Is there a bond in the 3dδ state of CH⁶⁺?

An electron in ℝ³ has H = −½Δ − 6/r_A − 1/r_B in atomic units, with A and B fixed R apart. In ξ = (r_A+r_B)/R and η = (r_B−r_A)/R, the level that becomes 3d in the united atom, 3dδ, has axial angular momentum m = 2, no node in ξ and no node in η. With its energy E(R), does W = E + 6/R have a well, or dip under its limit at infinite R?

Bounds are rounded outwards (lower ones down, upper ones up), with R²E rounded down, distances after "good to" up and chords' coefficients to the nearest. The percentage and the limit on t come from the printed numbers, and are rounded down.

At large R, 3dδ becomes A's n = 3 parabolic state with n₁ = 0, n₂ = 0, at −2. There W ≈ −2 + 5/R + 1/R³ (uncertified), which repels at long range through the charges 1 and 5 of the fragments.

With E = −2p²/R², 2r_Ar_B(H−E) is the sum of X = −∂(ξ²−1)∂ + 4/(ξ²−1) + p²(ξ²−1) − 7Rξ on ξ > 1 and Y = −∂(1−η²)∂ + 4/(1−η²) + p²(1−η²) − 5Rη on |η| < 1. X's lowest eigenvalue α and Y's lowest β grow with p and cancel at the level, so 3dδ lies above a trial energy exactly when α + β > 0 there. On Laguerre and Legendre series, X and Y are diagonal plus a sum of squares. Dropping the squares beyond a cut gives exact floors under α and β, and zeroing the coefficients beyond it gives ceilings. At R = 30, cuts at N Laguerre and L Legendre terms give:
N | L | W ≥ | W ≤ | above −2?
2 | 10 | −3.935 | −1.585 | undecided
2 | 12 | −2.920 | −1.728 | undecided
2 | 14 | −2.162 | −1.799 | undecided
2 | 16 | −1.887 | −1.825 | yes
2 | 18 | −1.841 | −1.831 | yes
2 | 20 | −1.835 | −1.833 | yes

By the virial theorem the product RE falls as R grows, with slope −⟨−½Δ⟩. So a floor under E at R keeps W ≥ −2 inwards as far as (RE + 6)/(−2). From R = 30:
E(30) ≥ −2.04, so RW ≥ 30×(−2.04) + 6 = −55.2, good to 27.6.
E(27.6) ≥ −2.04, so RW ≥ 27.6×(−2.04) + 6 = −50.304, good to 25.2.
E(25.2) ≥ −2.04, so RW ≥ 25.2×(−2.04) + 6 = −45.408, good to 22.8.
E(22.8) ≥ −2.05, so RW ≥ 22.8×(−2.05) + 6 = −40.74, good to 20.4.
E(20.4) ≥ −2.05, so RW ≥ 20.4×(−2.05) + 6 = −35.82, good to 18.
E(18) ≥ −2.06, so RW ≥ 18×(−2.06) + 6 = −31.08, good to 15.6.
E(15.6) ≥ −2.07, so RW ≥ 15.6×(−2.07) + 6 = −26.292, good to 13.2.
E(13.2) ≥ −2.08, so RW ≥ 13.2×(−2.08) + 6 = −21.456, good to 10.8.
E(10.8) ≥ −2.1, so RW ≥ 10.8×(−2.1) + 6 = −16.68, good to 8.4.
E(8.4) ≥ −2.12, so RW ≥ 8.4×(−2.12) + 6 = −11.808, good to 6.
E(6) ≥ −2.17, so RW ≥ 6×(−2.17) + 6 = −7.02, good to 3.6.
E(3.6) ≥ −2.26, so RW ≥ 3.6×(−2.26) + 6 = −2.136, good to 1.1.
E(1.1) ≥ −2.57, so RW ≥ 1.1×(−2.57) + 6 = 3.173, which isn't negative.
These 13 steps (70 ms) prove W ≥ −2 for all R ≤ 30. They exclude neither a well above −2 nor one beyond 30. The 5/R alone would allow steps of 5/2 ≈ 2.5; the first is 2.4, and the shortest but the last 2.4.

As the lowest level of its symmetry, 3dδ also has a concave R²E, since in lengths scaled by R it is the minimum of expectation values that are linear in R. So its chords are floors, and 5 of them (with coefficients shown rounded) do the same work:
0 to 2: R²E from 0 to −9.66, so W ≥ 1.17/R ≥ 0.5850
2 to 5: R²E from −9.66 to −54.83, so W ≥ 20.4533/R² − 9.05667/R ≥ −1.0026
5 to 10: R²E from −54.83 to −209.91, so W ≥ 100.25/R² − 25.016/R ≥ −1.5606
10 to 20: R²E from −209.91 to −819.96, so W ≥ 400.14/R² − 55.005/R ≥ −1.8904
20 to 30: R²E from −819.96 to −1829.97, so W ≥ 1200.06/R² − 95.001/R ≥ −1.8802

At R = 30, E ≤ −2.0332 lies at least 0.0332 under −2, which is at least 16.6% of the repulsion 6/30. Multiplying both charges by t and dividing R by t multiplies E by t² and the repulsion by t³, so 3dδ would dip under its limit for t < 0.166.